Dicke model of 4 + 5 qubits with a diamagnetic term

Qubits with Pauli matrices X, Y, Z form groups of N = 4 and 5, and Σₛ sums over group s. They couple to an untruncated mode through q = a + a† and yₛ = ΣₛXᵢ/√Nₛ. In units of a's quantum,
H = a†a + 0.75Σ₁Zᵢ + 2Σ₂Zᵢ + 0.1q² + 0.4qy₁ + 0.5qy₂.
Enclose the ground energy E over all spin sectors, and ⟨q²⟩.

Bounds and percentage ranges are rounded outwards (lower ends down, upper ends up), and product states' energies are rounded up. Gaps and percentage errors come from the printed numbers.

With |A|² = A†A, a†a = |a − a†|²/4 + q²/4 − 1/2, so the commuting coordinates x = (q, y₁, y₂) have the potential xᵀKx/4, with K = [1.4, 0.8, 1; 0.8, 0, 0; 1, 0, 0]. The qubits' splittings are Δ = 1.5, 4. If each group were an oscillator (Holstein–Primakoff), the squared frequencies would be the eigenvalues of diag(1, 1.5, 4)(K + diag(0, 1.5, 4)), so z³ − 19.65z² + 56.59z − 26.04 = 0 and z ≈ 0.570, 2.81, 16.3. The unrounded roots estimate E as (Σ√z − 6.5)/2 − 13 ≈ −13.01766. A product state with ⟨X⟩ = 0, 0, and each mode in its best Gaussian state, gives E ≤ −12.90839. Ritz's method on 930 permutation-symmetric states about it gives E ≤ −13.01521, a gain of C ≈ 0.107.

From below, subtract |A|²/4 for one operator A on each mode and each qubit, as if the ground state were a Gaussian in x.
For a: A = (a − a†) + 1.043q + 0.326y₁ + 0.201y₂. Its commutator leaves (1.043 − 1)/2 = 0.0215.
For a qubit of group 1: A = −icY + 1.246(X − y₁/√4) + (0.391q + 1.201y₁ − 0.015y₂)/√4. Its own X has the weight 1.246 + (1.201 − 1.246)/4 = 1.23475, so c = 1.5/1.23475 ≈ 1.21482 makes the commutator supply 0.75Z. In the sum over the group, Σ(X − y/√N)² = N − y² and its cross terms cancel, so the group costs 4(c² + 1.246²)/4 ≤ 3.02831.
For a qubit of group 2: A = −icY + 2.007(X − y₂/√5) + (0.399q − 0.024y₁ + 1.996y₂)/√5. Its own X has the weight 2.007 + (1.996 − 2.007)/5 = 2.0048, so c = 4/2.0048 ≈ 1.995211, and the cost is 5(c² + 2.007²)/4 ≤ 10.01115.
Let W's rows be the linear forms in x that end each A. What is left of K is
K + diag(0, 1.246², 2.007²) − WᵀW = [0.000069, −0.000033, −0.000182; −0.000033, 0.003263, 0.000393; −0.000182, 0.000393, 0.003407].
That is positive semidefinite, with the nonzero pivots 6.9e-5, 0.0032, 0.0029, so E ≥ 0.0215 − 3.02831 − 10.01115 = −13.01796.

With more digits, and with parts of W left out:
restriction | lower bound | gap/C | time
no x in the mode's A (adiabatic) | −13.501 | 4.5 | 10 ms
W diagonal | −14.034 | 9.5 | 10 ms
no q in the qubits' A | −13.236 | 2.1 | 10 ms
no y in the mode's A | −13.073 | 0.54 | 10 ms
no restriction | −13.01610 | 0.0083 | 10 ms
The oscillator estimate is too low by 1.4% to 2.3% of C.

Re-optimized squares give H + 0.05q² ≥ −12.96349 and H − 0.05q² ≥ −13.07614. Subtracting E ≤ −13.01521 and dividing shows 1.0344 ≤ ⟨q²⟩ ≤ 1.2186 in the ground state, where a's vacuum has 1.

With one thing changed, and C taken afresh in each row:
change | product state's ⟨X⟩ | its energy | oscillator estimate | E | gap/C
mode–qubit couplings × 0.25 | 0, 0 | −12.9083920 | −12.9141420 | [−12.9141396, −12.9141375] | 3.7e-4
× 0.5 | 0, 0 | −12.908392 | −12.932065 | [−12.932011, −12.931983] | 0.0012
× 0.75 | 0, 0 | −12.90839 | −12.96457 | [−12.96424, −12.96404] | 0.0036
× 1.5 | 0.464, 0.214 | −12.933 | unstable | [−13.286, −13.250] | 0.11
× 2 | 0.917, 0.694 | −14.815 | unstable | [−15.156, −14.913] | 2.5
each N × 4 | 0, 0 | −51.90839 | −52.01766 | [−52.01726, −52.01700] | 0.0024
each N × 20 | 0, 0 | −259.908392 | −260.017661 | [−260.017588, −260.017526] | 5.7e-4